Three spinless fermions in a tilted lattice of five wells, in one dimension

Three spinless fermions (ħ = m = 1) move in the continuum between hard walls at x = ±5, in the potential v(x) = −cos(πx) + 0.5x. They have the Gaussian repulsion w(r) = 4 exp(−4r²). E is the lowest level, and E′ the second level.

Bounds, including those on one-particle levels and Onsager's cost, are rounded outwards (lower ones down, upper ones up). Gaps come from the printed numbers.

The lowest one-particle levels are:
orbital | free wavenumber | energy to first order in v | certified at least
1 | (1/10)π | 0.0493 + 0 | −1.5697
2 | (1/5)π | 0.1974 + 0 | −0.7490
3 | (3/10)π | 0.4441 + 0 | 0.1748
4 | (2/5)π | 0.7896 + 0 | 1.0205
5 | (1/2)π | 1.2337 − 0.5000 | 1.2715
Dropping w gives E ≥ −1.5697 − 0.7490 + 0.1748 = −2.1439.

Onsager: w is positive definite, so the three particles with countercharges 0.6, 0.5 and 0.3 at −4, −2.25 and 0 have energy ≥ 0, self-terms included. In place of their repulsion, v gains 0.6w(|x + 4|) + 0.5w(|x + 2.25|) + 0.3w(|x|), at a cost of ½(3 + 0.6² + 0.5² + 0.3²)w(0) + 0.3w(1.75) + 0.15w(2.25) + 0.18w(4) ≤ 7.401. The new levels give E ≥ −0.218 + 0.282 + 0.901 − 7.401 = −6.436, worse than dropping w.

A preliminary trial state gives E ≤ −2.02. Bazley's inequality w ≥ P[P(w + c)⁻¹P]⁻¹P − c holds for any projection P and shift c > 0. If P keeps the orbital products with energy under the cutoff −2.02 + 3c, all others stay at or above −2.02, and a finite matrix gives the bound. Projected singly, the pairs in the orbitals (1,2,3), even or odd under exchange, would trade means for harmonic means:
pair | number | ⟨w⟩ | 1/⟨1/(w + 0.3)⟩ − 0.3
(1,2) odd | 1 | 0.392 − 0.330 ≈ 0.062 | 0.018
(1,3) odd | 1 | 0.078 − 0.056 ≈ 0.022 | 0.006
(2,3) odd | 1 | 0.235 − 0.178 ≈ 0.057 | 0.016
First order is about −2.1439 + 0.062 + 0.022 + 0.057 ≈ −2.003. The cutoff −1.12 keeps two states and gives −2.103. The best trial state's main configurations in the first eight orbitals have these uncertified weights.
orbitals | energy | in that matrix's lowest state | in the best trial state
(1,2,3) | −1.5697 − 0.7490 + 0.1748 = −2.1439 | 0.9987 | 0.9876
(1,2,4) | −1.5697 − 0.7490 + 1.0205 = −1.2982 | 0.0013 | 0.0085
(1,2,5) | −1.5697 − 0.7490 + 1.2715 = −1.0472 | left out | 0.0011
(2,3,4) | −0.7490 + 0.1748 + 1.0205 = 0.4463 | left out | 0.0005
(2,3,5) | −0.7490 + 0.1748 + 1.2715 = 0.6973 | left out | 0.0003
all others | – | under 0.0005 | 0.0020

Rayleigh–Ritz gives upper bounds, and gaps are relative to w's effect, 0.114.
c | cutoff | states | lower | upper | gap | time
0.3 | −1.12 | 2 | −2.103 | −2.012 | 80% | 20 ms
0.7 | 0.08 | 6 | −2.080 | −2.014 | 58% | 20 ms
1.5 | 2.48 | 24 | −2.059 | −2.021 | 33% | 30 ms
3 | 6.98 | 102 | −2.042 | −2.026 | 14% | 30 ms
5 | 12.98 | 271 | −2.0343 | −2.0290 | 4.6% | 60 ms
10 | 27.98 | 932 | −2.03081 | −2.03032 | 0.43% | 0.35 s
At the fixed cutoff 12.98, c = 0.25 gives −2.0609, c = 2.5 gives −2.0380, c = 5 gives −2.0343 and c = 5.5 gives only the omitted states' 12.98 − 3 × 5.5 = −3.52. Altogether −2.03081 ≤ E ≤ −2.03032.

The same method encloses the other states.
state | bound without w | main orbitals and weight | lower | upper | minus E
second level | −1.2982 | (1,2,4), 64% | −1.11351 | −1.11302 | [0.91681, 0.91779]
third level | −1.0472 | (1,2,5), 62% | −0.6969 | −0.6946 | [1.33342, 1.33621]

Other repulsions give:
w | E | E′ − E
0.4 exp(−4r²) | [−2.12988, −2.12983] | [0.86689, 0.86706]
exp(−4r²) | [−2.11051, −2.11027] | [0.88992, 0.89065]
2 exp(−4r²) | [−2.08136, −2.08061] | [0.90961, 0.91156]
6 exp(−4r²) | [−1.9909, −1.9876] | [0.9077, 0.9136]